Borromean windows of ABCD and its parts, in soft-core wells

Particles move in the three-dimensional continuum at zero total momentum, with H = Σkᵢpᵢ² + gΣxᵢⱼ v(rᵢⱼ), p = −i∇ and v(r) = 1.5 exp(−(r/0.7)²) − exp(−r²). Here k = ħ²/2m is 1/10 for A, 1 for B, 1 for C and 1/5 for D, and x is 1 for AB, 1 for AC, 0.19 for AD, 0.91 for BC, 0.55 for BD and 1.1 for CD. For ABC, ABD, ACD, BCD and ABCD, numbered as written, bound the critical g above which H has negative spectrum. Which can be bound while none of their parts is?

Bounds are rounded outwards (lower ones down, upper ones up), which can only narrow a proved window. The table's ratios come from the printed bounds, and are also rounded outwards.

Counting nodes at zero energy shows that p² + gv first binds at g₀ ∈ [7.2314, 7.2315]. So a pair binds at g₀(kᵢ + kⱼ)/x, which is in [7.954, 7.955] for AB, [7.954, 7.955] for AC, [11.418, 11.419] for AD, [15.893, 15.894] for BC, [15.777, 15.778] for BD and [7.888, 7.889] for CD.
If the kinetic energy T is at least Σaᵢⱼpᵢⱼ², with each pᵢⱼ conjugate to rᵢⱼ, then H ≥ 0 for g ≤ g₀ min(a/x). The naive shares (kᵢ + kⱼ)/(number of bodies − 1) drop each pair's overall motion, and Hall and Post's (kᵢ + kⱼ)(mᵢ + mⱼ)/Σm do not. Better still, take a simplex with squared edges Dᵢⱼ, put (Dⱼₗ − Dᵢₗ)/2Dᵢⱼ of each spectator's pₗ into pᵢⱼ, match T whenever pᵢ = −pⱼ and the rest vanish, and tune D until a is nearly proportional to x. Shares and their equations are exact rationals, used unrounded, and decimals of a/x are rounded down. In the other direction, a trial state has negative energy above g = ⟨T⟩/⟨−Σxv⟩.

ABC. For AB, AC and BC, the naive a/x = (11/20, 11/20, 1.098) gives 3.977, and Hall and Post's (1.008, 1.008, 0.3663) gives only 2.648. Edges D₁₂ = 29, D₁₃ = 29 and D₂₃ = 48 give p₁₂ = (p₁ − p₂)/2 + (19/58)p₃, p₁₃ = (p₁ − p₃)/2 + (19/58)p₂ and p₂₃ = (p₂ − p₃)/2. Matching needs
a₁₂ + 0.0297 a₁₃ + (1/4) a₂₃ ≈ 1.1
0.0297 a₁₂ + a₁₃ + (1/4) a₂₃ ≈ 1.1
0.6849 a₁₂ + 0.6849 a₁₃ + a₂₃ ≈ 2
so T ≈ 0.8730 p₁₂² + 0.8730 p₁₃² + 0.8042 p₂₃². Now a/x ≥ (0.8730, 0.8730, 0.8836), and nothing binds up to 6.313.

ABD. For AB, AD and BD, the naive a/x = (11/20, 15/19, 12/11) gives 3.977, and Hall and Post's (0.7562, 1.480, 9/11) gives 5.468. Edges D₁₂ = 23, D₁₃ = 18 and D₂₃ = 32 give p₁₂ = (p₁ − p₂)/2 + (7/23)p₃, p₁₃ = (p₁ − p₃)/2 + (1/4)p₂ and p₂₃ = (p₂ − p₃)/2 − (5/64)p₁. Matching needs
a₁₂ + (1/16) a₁₃ + 0.3342 a₂₃ ≈ 1.1
0.0383 a₁₂ + a₁₃ + 0.1780 a₂₃ ≈ 0.3
0.6470 a₁₂ + (9/16) a₁₃ + a₂₃ ≈ 1.2
so T ≈ 0.9197 p₁₂² + 0.1746 p₁₃² + 0.5068 p₂₃². Now a/x ≥ (0.9197, 0.9189, 0.9213), and nothing binds up to 6.644.

ACD. For AC, AD and CD, the naive a/x = (11/20, 15/19, 6/11) gives 3.944, and Hall and Post's (0.7562, 1.480, 9/22) gives only 2.958. Edges D₁₂ = 45, D₁₃ = 30 and D₂₃ = 48 give p₁₂ = (p₁ − p₂)/2 + (1/5)p₃, p₁₃ = (p₁ − p₃)/2 + (1/20)p₂ and p₂₃ = (p₂ − p₃)/2 − (5/32)p₁. Matching needs
a₁₂ + 0.2025 a₁₃ + 0.4307 a₂₃ ≈ 1.1
0.09 a₁₂ + a₁₃ + 0.1182 a₂₃ ≈ 0.3
0.49 a₁₂ + 0.3025 a₁₃ + a₂₃ = 1.2
so T ≈ 0.7264 p₁₂² + 0.1399 p₁₃² + 0.8018 p₂₃². Now a/x ≥ (0.7263, 0.7362, 0.7288), and nothing binds up to 5.252.

BCD. For BC, BD and CD, the naive a/x = (1.098, 12/11, 6/11) gives 3.944, and Hall and Post's (0.6279, 1.870, 0.9350) gives 4.540. Edges D₁₂ = 67, D₁₃ = 57 and D₂₃ = 22 give p₁₂ = (p₁ − p₂)/2 − (35/134)p₃, p₁₃ = (p₁ − p₃)/2 − (15/38)p₂ and p₂₃ = (p₂ − p₃)/2 − (5/22)p₁. Matching needs
a₁₂ + 0.8006 a₁₃ + 0.5289 a₂₃ ≈ 2
0.5794 a₁₂ + a₁₃ + 0.0744 a₂₃ ≈ 1.2
0.0570 a₁₂ + 0.0111 a₁₃ + a₂₃ ≈ 1.2
so T ≈ 0.9405 p₁₂² + 0.5703 p₁₃² + 1.140 p₂₃². Now a/x ≥ (1.033, 1.036, 1.036), and nothing binds up to 7.470.

ABCD. For AB, AC, AD, BC, BD and CD, the naive a/x = (11/30, 11/30, 10/19, 0.7326, 8/11, 4/11) gives 2.629, and Hall and Post's (0.7117, 0.7117, 1.393, 0.2585, 0.7700, 0.3850) gives only 1.869. Edges D₁₂ = 154, D₁₃ = 111, D₁₄ = 72, D₂₃ = 218, D₂₄ = 178 and D₃₄ = 121 give p₁₂ = (p₁ − p₂)/2 + (107/308)p₃ + (53/154)p₄, p₁₃ = (p₁ − p₃)/2 + (32/111)p₂ + (49/222)p₄, p₁₄ = (p₁ − p₄)/2 + (1/6)p₂ + (5/72)p₃, p₂₃ = (p₂ − p₃)/2 − (43/436)p₁ − (57/436)p₄, p₂₄ = (p₂ − p₄)/2 − (41/178)p₁ − (97/356)p₃ and p₃₄ = (p₃ − p₄)/2 − (39/242)p₁ − (20/121)p₂. Matching needs
a₁₂ + 0.0448 a₁₃ + (1/9) a₁₄ + 0.3584 a₂₃ + 0.5334 a₂₄ + (1.7×10⁻⁵) a₃₄ ≈ 1.1
0.0233 a₁₂ + a₁₃ + 0.1854 a₁₄ + 0.1611 a₂₃ + 0.0018 a₂₄ + 0.4371 a₃₄ ≈ 1.1
0.0243 a₁₂ + 0.0780 a₁₃ + a₁₄ + 0.0010 a₂₃ + 0.0727 a₂₄ + 0.1148 a₃₄ ≈ 0.3
0.7181 a₁₂ + 0.6214 a₁₃ + 0.0095 a₁₄ + a₂₃ + 0.5967 a₂₄ + 0.4426 a₃₄ ≈ 2
0.7126 a₁₂ + 0.0046 a₁₃ + (4/9) a₁₄ + 0.3978 a₂₃ + a₂₄ + 0.1120 a₃₄ ≈ 1.2
(1.1×10⁻⁵) a₁₂ + 0.5194 a₁₃ + 0.3243 a₁₄ + 0.1364 a₂₃ + 0.0518 a₂₄ + a₃₄ ≈ 1.2
so T ≈ 0.6530 p₁₂² + 0.6500 p₁₃² + 0.1236 p₁₄² + 0.5907 p₂₃² + 0.3608 p₂₄² + 0.7231 p₃₄². Now a/x ≥ (0.6530, 0.6500, 0.6504, 0.6490, 0.6559, 0.6573), and nothing binds up to 4.693.

Sums of correlated Gaussians (their number and time in brackets) give upper bounds. A cluster also has negative spectrum once any part of it does, which gives the better upper bound 7.889 for BCD (from CD). The last column is the critical g relative to the g at which one of the cluster's pairs first binds, so it is at most 1.
cluster | critical g ≥ | ≤, small basis | ≤, large basis | ratio
ABC | 6.313 | 7.658 (8, 0.09 s) | 7.421 (32, 0.4 s) | [0.793, 0.933]
ABD | 6.644 | 8.002 (8, 0.09 s) | 7.805 (32, 0.5 s) | [0.835, 0.982]
ACD | 5.252 | 6.444 (8, 0.08 s) | 6.307 (32, 0.5 s) | [0.665, 0.800]
BCD | 7.470 | 7.970 (8, 0.1 s) | 7.904 (32, 0.8 s) | [0.946, 1.000]
ABCD | 4.693 | 6.077 (10, 0.1 s) | 5.932 (48, 2.6 s) | [0.594, 0.753]
ABC is bound with no bound part for 7.421 < g ≤ 7.954. ABD is bound with no bound part for 7.805 < g ≤ 7.954. ACD is bound with no bound part for 6.307 < g ≤ 7.888. For BCD no window below the pair's 7.888 is proved. ABCD has negative spectrum before any pair does, but ACD is only excluded up to 5.252, so which of them binds first is undecided.